Borromean windows of AAABC and its parts, in two-Yukawa wells

Particles move in the three-dimensional continuum at zero total momentum, with H = Σkᵢpᵢ² + gΣxᵢⱼ v(rᵢⱼ), p = −i∇ and v(r) = exp(−2r)/r − exp(−r)/r. Here k = ħ²/2m is 1 for A, 1/4 for B and 1 for C, and x is 0.8 for AA, 1 for AB, 1.4 for AC and 0.8 for BC. Like particles are bosons. For AAA, AAB, AAC, ABC, AAAB, AAAC, AABC and AAABC, numbered as written, bound the critical g above which H has negative spectrum. Which can be bound while none of their parts is?

Bounds are rounded outwards (lower ones down, upper ones up), which can only narrow a proved window. The table's ratios come from the printed bounds, and are also rounded outwards.

Counting nodes at zero energy shows that p² + gv first binds at g₀ ∈ [2.9232, 2.9233]. So a pair binds at g₀(kᵢ + kⱼ)/x, which is in [7.308, 7.309] for AA, [3.654, 3.655] for AB, [4.176, 4.177] for AC and [4.567, 4.568] for BC.
If the kinetic energy T is at least Σaᵢⱼpᵢⱼ², with each pᵢⱼ conjugate to rᵢⱼ, then H ≥ 0 for g ≤ g₀ min(a/x). The naive shares (kᵢ + kⱼ)/(number of bodies − 1) drop each pair's overall motion, and Hall and Post's (kᵢ + kⱼ)(mᵢ + mⱼ)/Σm do not. Better still, take a simplex with squared edges Dᵢⱼ, put (Dⱼₗ − Dᵢₗ)/2Dᵢⱼ of each spectator's pₗ into pᵢⱼ, match T whenever pᵢ = −pⱼ and the rest vanish, and tune D until a is nearly proportional to x. Shares and their equations are exact rationals, used unrounded, and decimals of a/x are rounded down. In the other direction, a trial state has negative energy above g = ⟨T⟩/⟨−Σxv⟩.

AAA. For AA, the naive a/x = 5/4 gives 3.654, and Hall and Post's 5/3 gives 4.872. A Gaussian with ⟨r²⟩ ≈ 8.26 has ⟨T⟩ ≤ 1.091 and ⟨Σxv⟩ ≤ −0.1468, so its energy is negative from g = 7.432.

AAB. For AA and AB, the naive a/x = (5/4, 5/8) gives 1.827, and Hall and Post's (5/6, 25/24) gives 2.436. Edges D₁₂ = 31 and D₁₃ = 20 give p₁₂ = (p₁ − p₂)/2 and p₁₃ = (p₁ − p₃)/2 − (11/40)p₂. Matching needs
a₁₂ + 1.2013 a₁₃ ≈ 2
(1/4) a₁₂ + 1.0506 a₁₃ ≈ 1.25
so T ≈ 0.7993 p₁₂² + 0.9996 (p₁₃² + p₂₃²). Now a/x ≥ (0.9990, 0.9995), and nothing binds up to 2.920. A Gaussian with ⟨r²⟩ ≈ (11.6, 7.58) has ⟨T⟩ ≤ 0.7486 and ⟨Σxv⟩ ≤ −0.1675, so its energy is negative from g = 4.470.

AAC. For AA and AC, the naive a/x = (5/4, 5/7) gives 2.088, and Hall and Post's (5/3, 20/21) gives 2.784. Edges D₁₂ = 35 and D₁₃ = 29 give p₁₂ = (p₁ − p₂)/2 and p₁₃ = (p₁ − p₃)/2 − (3/29)p₂. Matching needs
a₁₂ + 0.7283 a₁₃ ≈ 2
(1/4) a₁₂ + 1.1573 a₁₃ ≈ 2
so T ≈ 0.8797 p₁₂² + 1.538 (p₁₃² + p₂₃²). Now a/x ≥ (1.099, 1.098), and nothing binds up to 3.209. A Gaussian with ⟨r²⟩ ≈ (9.55, 7.98) has ⟨T⟩ ≤ 1.075 and ⟨Σxv⟩ ≤ −0.2195, so its energy is negative from g = 4.898.

ABC. For AB, AC and BC, the naive a/x = (5/8, 5/7, 25/32) gives 1.827, and Hall and Post's (25/24, 10/21, 1.302) gives only 1.392. Edges D₁₂ = 33, D₁₃ = 47 and D₂₃ = 38 give p₁₂ = (p₁ − p₂)/2 − (3/22)p₃, p₁₃ = (p₁ − p₃)/2 + (5/94)p₂ and p₂₃ = (p₂ − p₃)/2 + (7/38)p₁. Matching needs
a₁₂ + 0.1996 a₁₃ + 0.0997 a₂₃ ≈ 1.25
0.4050 a₁₂ + a₁₃ + 0.4681 a₂₃ ≈ 2
0.1322 a₁₂ + 0.3060 a₁₃ + a₂₃ ≈ 1.25
so T ≈ 0.9205 p₁₂² + 1.283 p₁₃² + 0.7357 p₂₃². Now a/x ≥ (0.9205, 0.9162, 0.9196), and nothing binds up to 2.678. A Gaussian with ⟨r²⟩ ≈ (7.15, 9.75, 7.99) has ⟨T⟩ ≤ 0.7932 and ⟨Σxv⟩ ≤ −0.1934, so its energy is negative from g = 4.102.

AAAB. For AA and AB, the naive a/x = (5/6, 5/12) gives 1.218, and Hall and Post's (5/7, 25/28) gives 2.088. Edges D₁₂ = 31 and D₁₄ = 20 give p₁₂ = (p₁ − p₂)/2 and p₁₄ = (p₁ − p₄)/2 − (11/40)(p₂ + p₃). Matching needs
(3/2) a₁₂ + 1.2013 a₁₄ ≈ 2
(1/2) a₁₂ + 1.1013 a₁₄ ≈ 1.25
so T ≈ 0.6668 (p₁₂² + p₁₃² + p₂₃²) + 0.8323 (p₁₄² + p₂₄² + p₃₄²). Now a/x ≥ (0.8334, 0.8323), and nothing binds up to 2.432. A Gaussian with ⟨r²⟩ ≈ (10.9, 7.16) has ⟨T⟩ ≤ 1.197 and ⟨Σxv⟩ ≤ −0.3210, so its energy is negative from g = 3.729.

AAAC. For AA and AC, the naive a/x = (5/6, 10/21) gives 1.392, and Hall and Post's (5/4, 5/7) gives 2.088. Edges D₁₂ = 17 and D₁₄ = 14 give p₁₂ = (p₁ − p₂)/2 and p₁₄ = (p₁ − p₄)/2 − (3/28)(p₂ + p₃). Matching needs
(3/2) a₁₂ + (289/392) a₁₄ = 2
(1/2) a₁₂ + (513/392) a₁₄ = 2
so T = (448/625) (p₁₂² + p₁₃² + p₂₃²) + (784/625) (p₁₄² + p₂₄² + p₃₄²). Now a/x ≥ (0.8960, 0.8960), and nothing binds up to 2.619. A Gaussian with ⟨r²⟩ ≈ (9.36, 7.78) has ⟨T⟩ ≤ 1.605 and ⟨Σxv⟩ ≤ −0.4017, so its energy is negative from g = 3.996.

AABC. For AA, AB, AC and BC, the naive a/x = (5/6, 5/12, 10/21, 25/48) gives 1.218, and Hall and Post's (5/7, 25/28, 20/49, 1.116) gives only 1.193. Edges D₁₂ = 37, D₁₃ = 25, D₁₄ = 34 and D₃₄ = 25 give p₁₂ = (p₁ − p₂)/2, p₁₃ = (p₁ − p₃)/2 − (6/25)p₂ − (9/50)p₄, p₁₄ = (p₁ − p₄)/2 − (3/68)p₂ and p₃₄ = (p₃ − p₄)/2 + (9/50)(p₁ + p₂). Matching needs
a₁₂ + 1.0952 a₁₃ + 0.5921 a₁₄ ≈ 2
(1/4) a₁₂ + 1.0676 a₁₃ + 0.2519 a₁₄ + 0.1024 a₃₄ ≈ 1.25
(1/4) a₁₂ + 0.466 a₁₃ + 1.2078 a₁₄ + 0.4624 a₃₄ ≈ 2
0.2048 a₁₃ + (1/2) a₁₄ + a₃₄ = 1.25
so T ≈ 0.5875 p₁₂² + 0.7348 (p₁₃² + p₂₃²) + 1.026 (p₁₄² + p₂₄²) + 0.5864 p₃₄². Now a/x ≥ (0.7344, 0.7348, 0.7330, 0.7329), and nothing binds up to 2.142. A Gaussian with ⟨r²⟩ ≈ (10.4, 7.15, 9.48, 7.10) has ⟨T⟩ ≤ 1.264 and ⟨Σxv⟩ ≤ −0.3853, so its energy is negative from g = 3.281.

AAABC. For AA, AB, AC and BC, the naive a/x = (5/8, 5/16, 5/14, 0.3906) gives 0.913, and Hall and Post's (5/8, 25/32, 5/14, 0.9765) gives 1.044. Edges D₁₂ = 136, D₁₄ = 91, D₁₅ = 121 and D₄₅ = 84 give p₁₂ = (p₁ − p₂)/2, p₁₄ = (p₁ − p₄)/2 − (45/182)(p₂ + p₃) − (37/182)p₅, p₁₅ = (p₁ − p₅)/2 − (15/242)(p₂ + p₃) − (7/242)p₄ and p₄₅ = (p₄ − p₅)/2 + (5/28)(p₁ + p₂ + p₃). Matching needs
(3/2) a₁₂ + 1.1168 a₁₄ + 0.6317 a₁₅ ≈ 2
(1/2) a₁₂ + 1.1278 a₁₄ + 0.2819 a₁₅ + 0.1033 a₄₅ ≈ 1.25
(1/2) a₁₂ + 0.4985 a₁₄ + 1.3837 a₁₅ + 0.4605 a₄₅ ≈ 2
0.2641 a₁₄ + 0.6657 a₁₅ + a₄₅ ≈ 1.25
so T ≈ 0.5045 (p₁₂² + p₁₃² + p₂₃²) + 0.6206 (p₁₄² + p₂₄² + p₃₄²) + 0.8711 (p₁₅² + p₂₅² + p₃₅²) + 0.5062 p₄₅². Now a/x ≥ (0.6306, 0.6205, 0.6221, 0.6327), and nothing binds up to 1.813. A Gaussian with ⟨r²⟩ ≈ (10.3, 7.01, 9.18, 6.54) has ⟨T⟩ ≤ 1.743 and ⟨Σxv⟩ ≤ −0.6246, so its energy is negative from g = 2.791.

Sums of correlated Gaussians (their number and time in brackets) give upper bounds. The last column is the critical g relative to the g at which one of the cluster's pairs first binds, so it is at most 1.
cluster | critical g ≥ | ≤, small basis | ≤, large basis | ratio
AAA | 4.872 | 5.865 (8, 0.3 s) | 5.852 (32, 5.6 s) | [0.666, 0.801]
AAB | 2.920 | 3.459 (8, 0.2 s) | 3.423 (32, 1.8 s) | [0.798, 0.937]
AAC | 3.209 | 3.830 (8, 0.2 s) | 3.797 (32, 2.1 s) | [0.768, 0.910]
ABC | 2.678 | 3.289 (8, 0.1 s) | 3.227 (32, 1.1 s) | [0.732, 0.884]
AAAB | 2.432 | 3.096 (6, 0.4 s) | 3.062 (28, 8.3 s) | [0.665, 0.838]
AAAC | 2.619 | 3.351 (6, 0.4 s) | 3.316 (28, 9.6 s) | [0.627, 0.795]
AABC | 2.142 | 2.767 (10, 0.3 s) | 2.738 (48, 9.4 s) | [0.586, 0.750]
AAABC | 1.813 | 2.440 (6, 0.8 s) | 2.405 (28, 13 s) | [0.496, 0.659]
AAA is bound with no bound part for 5.852 < g ≤ 7.308. AAB is bound with no bound part for 3.423 < g ≤ 3.654. AAC is bound with no bound part for 3.797 < g ≤ 4.176. ABC is bound with no bound part for 3.227 < g ≤ 3.654. AAAB has negative spectrum before any pair does, but AAB is only excluded up to 2.920, so which of them binds first is undecided. AAAC has negative spectrum before any pair does, but AAC is only excluded up to 3.209, so which of them binds first is undecided. AABC has negative spectrum before any pair does, but ABC is only excluded up to 2.678, so which of them binds first is undecided. AAABC has negative spectrum before any pair does, but AABC is only excluded up to 2.142, so which of them binds first is undecided.